Two strictly correlated electrons in a dot of 16 squares

In the continuous plane, the density ρ is constant on unit squares, listed with their lowest corners: A (2,0) 0.2, B (2,1) 0.15, C (2,2) 0.15, D (0,3) 0.1, E (1,3) 0.05, F (2,3) 0.1, G (0,4) 0.15, H (1,4) 0.05, J (2,4) 0.1, K (3,4) 0.2, L (0,5) 0.2, M (1,5) 0.05, P (2,5) 0.05, Q (3,5) 0.2, R (0,6) 0.2, Y (2,6) 0.05. Pairs at distance d repel with w = 1/d. V is the least mean repulsion of any plan, a joint distribution of the 2 positions with density ρ.

Bounds on V are rounded outwards (lower ones down, upper ones up). Gaps come from the printed numbers.

With ∫rρ = (3.95, 8.2) and ∫r²ρ ≈ 50.93, the mean d² of a pair is at most 2(50.93 − 82.84/2) ≈ 19.0, which would need a fixed centre of mass. As w is falling and convex in d², V ≥ 0.229.

A plan on cell centres becomes a continuous one, with the same distances, when all particles slide together across their cells. This one gives V ≤ 0.271:
probability | cells | d² | repulsion, rounded
0.05 | AH | 17 | 0.243
0.1 | AJ | 16 | 0.250
0.05 | AP | 25 | 0.200
0.1 | BL | 20 | 0.224
0.05 | BM | 17 | 0.243
0.1 | CR | 20 | 0.224
0.05 | CY | 16 | 0.250
0.1 | DQ | 13 | 0.277
0.05 | EQ | 8 | 0.354
0.1 | FR | 13 | 0.277
0.1 | GK | 9 | 0.333
0.05 | GQ | 10 | 0.316
0.1 | KL | 10 | 0.316

For a lower bound, take any plan and round each coordinate up or down at random, independently and without bias, to a mesh of spacing h. That adds a variance of h²/6 on average, so if w″ ≤ κ the repulsion rises by at most κh²/6 for each pair and axis, or κh²/3 in all. Lowering 1/d to (3c² − d²)/(2c³) for d < c makes κ = 2/c³. Whatever the plan, each cell's weight goes equally to its corners, giving node occupations m. So for any potential u on the nodes, the rounded plan costs at least the mesh bound, Σmu + min(repulsion − Σu), minimized over all their configurations. For h = 1 and c = 3.7, with an optimal u rounded:
y = 0, x = 2, 3: m = 0.05, 0.05; u = 0.004, 0
y = 1, x = 2, 3: m = 0.0875, 0.0875; u = 0.05, 0.038
y = 2, x = 2, 3: m = 0.075, 0.075; u = 0.097, 0.078
y = 3, x = 0, 1, 2, 3: m = 0.025, 0.0375, 0.075, 0.0625; u = 0.085, 0.122, 0.148, 0.129
y = 4, x = 0, 1, 2, 3, 4: m = 0.0625, 0.0875, 0.075, 0.1, 0.05; u = 0.11, 0.164, 0.193, 0.17, 0.106
y = 5, x = 0, 1, 2, 3, 4: m = 0.0875, 0.1125, 0.0625, 0.1375, 0.1; u = 0.118, 0.167, 0.178, 0.174, 0.114
y = 6, x = 0, 1, 2, 3, 4: m = 0.1, 0.1125, 0.0375, 0.075, 0.05; u = 0.088, 0.127, 0.131, 0.127, 0.095
y = 7, x = 0, 1, 2, 3: m = 0.05, 0.05, 0.0125, 0.0125; u = 0.047, 0.076, 0.084, 0.076
Rounded down, Σmu is 0.2308 and the minimum is 0.018, with particles at (2, 0) and (2, 5).

Finer meshes, with upper bounds from sliding plans across cells of side h (the best of which stands for V in gap/V), give
h | nodes | c | mesh bound | κh²/3, rounded up | V ≥ | V ≤ | gap/V | time
1 | 29 | 3.7 | 0.248 | 0.014 | 0.234 | 0.271 | 14% | 0.01 s
1/2 | 89 | 3.5 | 0.2567 | 0.0039 | 0.2528 | 0.2633 | 4.0% | 0.02 s
1/3 | 181 | 3.4 | 0.2586 | 0.0019 | 0.2567 | 0.2617 | 1.9% | 0.06 s
1/4 | 305 | 3.3 | 0.25954 | 0.00116 | 0.25838 | 0.26117 | 1.1% | 0.2 s
1/6 | 649 | 3.3 | 0.25979 | 0.00052 | 0.25927 | 0.26076 | 0.57% | 0.4 s
1/8 | 1121 | 3.3 | 0.25990 | 0.00029 | 0.25961 | 0.26065 | 0.40% | 2 s

Averages over the finest plan (uncertified):
one electron in | its partner's position | distance
A, around (2.5, 0.5) | (2.1, 4.8) | 4.4
B, around (2.5, 1.5) | (1.7, 5.6) | 4.3
C, around (2.5, 2.5) | (1.0, 6.1) | 4.1
D, around (0.5, 3.5) | (3.4, 5.4) | 3.5
E, around (1.5, 3.5) | (3.0, 6.3) | 3.4
F, around (2.5, 3.5) | (0.4, 6.6) | 3.7
G, around (0.5, 4.5) | (3.6, 4.3) | 3.5
H, around (1.5, 4.5) | (2.9, 1.0) | 4.3
J, around (2.5, 4.5) | (1.7, 1.9) | 4.2
K, around (3.5, 4.5) | (0.4, 4.7) | 3.4
L, around (0.5, 5.5) | (3.0, 2.9) | 3.9
M, around (1.5, 5.5) | (2.5, 1.2) | 4.4
P, around (2.5, 5.5) | (2.3, 1.1) | 4.4
Q, around (3.5, 5.5) | (1.0, 3.2) | 3.6
R, around (0.5, 6.5) | (2.5, 3.3) | 3.8
Y, around (2.5, 6.5) | (2.0, 2.7) | 3.9